Two-mode Rabi model: fifth level of a sector

A doublet (σz = ±1, σ₊ = σ₋† = |↑⟩⟨↓|) couples to untruncated oscillators a and b. In units of a's quantum,
H = a†a + b†b + 0.1σz + 0.25(ab + a†b†)(σ₊ + σ₋).
Enclose the fifth-lowest eigenvalue E among the states that H connects to |0,1,↓⟩ (no quanta in a, one in b).

Bounds are rounded outwards (lower ones down, upper ones up). Gaps come from the printed numbers.

abσ₊ annihilates |0,1,↓⟩, and a†b†σ₊ and a†b†σ₋ alternately generate |0,1,↓⟩, |1,2,↑⟩, |2,3,↓⟩, |3,4,↑⟩, |4,5,↓⟩, …. In this chain d(n) = ⟨n|H|n⟩ and β(n) = ⟨n−1|H|n⟩², counting sites from 0.
|2j,2j+1,↓⟩: d(2j) = 2j + (2j+1) − 0.1 = 4j + 0.9, β(2j) = 0.0625(2j+1)(2j).
|2j+1,2j+2,↑⟩: d(2j+1) = (2j+1) + (2j+2) + 0.1 = 4j + 3.1, β(2j+1) = 0.0625(2j+2)(2j+1).
Thus d = 0.9, 3.1, 4.9, 7.1, 8.9, 11.1, 12.9, 15.1, … and β = 0, 0.125, 0.375, 0.75, 1.25, 1.875, 2.625, 3.5, ….

For any weight q > 0, a link can lower the energy by at most qψ(n)² + (β/q)ψ(n−1)², by a completed square. So H ≥ diag R, with R(n) = d(n) − q(n) − β(n+1)/q(n+1) and q(0) = 0. For the tail, q(2j) = 0.5(2j+1) and q(2j+1) = 0.625(2j+2) give, for n ≥ 1,
R(2j) = 4j + 0.9 − 0.5(2j+1) − 0.1(2j+1) = 2.8j + 0.3,
R(2j+1) = 4j + 3.1 − 0.625(2j+2) − 0.125(2j+2) = 2.5j + 1.6.
Beyond site 9, R(n) ≥ R(11) = 14.1 ≥ x = 8.687, so there the pivots of H − x, eliminated inwards by p(n) = d(n) − x − β(n+1)/p(n+1), are at least q(n). From q(10) = 5.5, rounding down:
p(9): 10.413 − 6.875/5.5 → 9.163
p(8): 8.213 − 5.625/9.163 → 7.599
p(7): 6.413 − 4.5/7.599 → 5.82
p(6): 4.213 − 3.5/5.82 → 3.611
p(5): 2.413 − 2.625/3.611 → 1.686
p(4): 0.213 − 1.875/1.686 → −0.9
p(3): −1.587 + 1.25/0.9 → −0.199
p(2): −3.787 + 0.75/0.199 → −0.019
p(1): −5.587 + 0.375/0.019 → 14.149
p(0): −7.787 − 0.125/14.149 → −7.796
With four negative pivots, Sylvester's law of inertia allows at most four levels below x, so E ≥ 8.687.

Cutting the chain after site 9 can only raise each level (Ritz). At x = 8.69, rounding up:
p(9): 10.41 → 10.41
p(8): 8.21 − 5.625/10.41 → 7.67
p(7): 6.41 − 4.5/7.67 → 5.824
p(6): 4.21 − 3.5/5.824 → 3.61
p(5): 2.41 − 2.625/3.61 → 1.683
p(4): 0.21 − 1.875/1.683 → −0.904
p(3): −1.59 + 1.25/0.904 → −0.207
p(2): −3.79 + 0.75/0.207 → −0.166
p(1): −5.59 + 0.375/0.166 → −3.33
p(0): −7.79 + 0.125/3.33 → −7.752
Five are negative, so E < 8.69.

Likewise, with more digits and enough sites to converge, for levels 1 to 6:
level | uncoupled | lower | upper
1 | 0.9 | 0.8421 | 0.8422
2 | 3.1 | 2.9481 | 2.9482
3 | 4.9 | 4.7584 | 4.7585
4 | 7.1 | 6.7669 | 6.7670
5 | 8.9 | 8.6883 | 8.6884
6 | 11.1 | 10.5925 | 10.5926
Levels 2 and 3 stay at least 1.81 apart.

Levels 4 to 6 have the mean spacing D ≈ 1.91. Each row is a separate certificate, whose pivots keep more digits than the worked ones.
last site kept | lower (pivots) | upper (chain cut there) | gap/D | time
4 | 6.60 (tail) | 9.47 | 1.5 | 4 ms
5 | 8.68 | 8.87 | 0.099 | 4 ms
6 | 8.682 | 8.716 | 0.018 | 4 ms
8 | 8.68820 | 8.68858 | 2.0e-4 | 3 ms
9 | 8.688329 | 8.688362 | 1.7e-5 | 3 ms
11 | 8.688347287 | 8.688347372 | 4.5e-8 | 4 ms
(tail): set by the least R further out.

The uncertified eigenvector's largest weights are 40% on |4,5,↓⟩, 26% on |5,6,↑⟩ and 26% on |3,4,↑⟩, with ⟨a†a⟩ ≈ 4.10, ⟨b†b⟩ ≈ 5.10 and ⟨σz⟩ ≈ 0.062.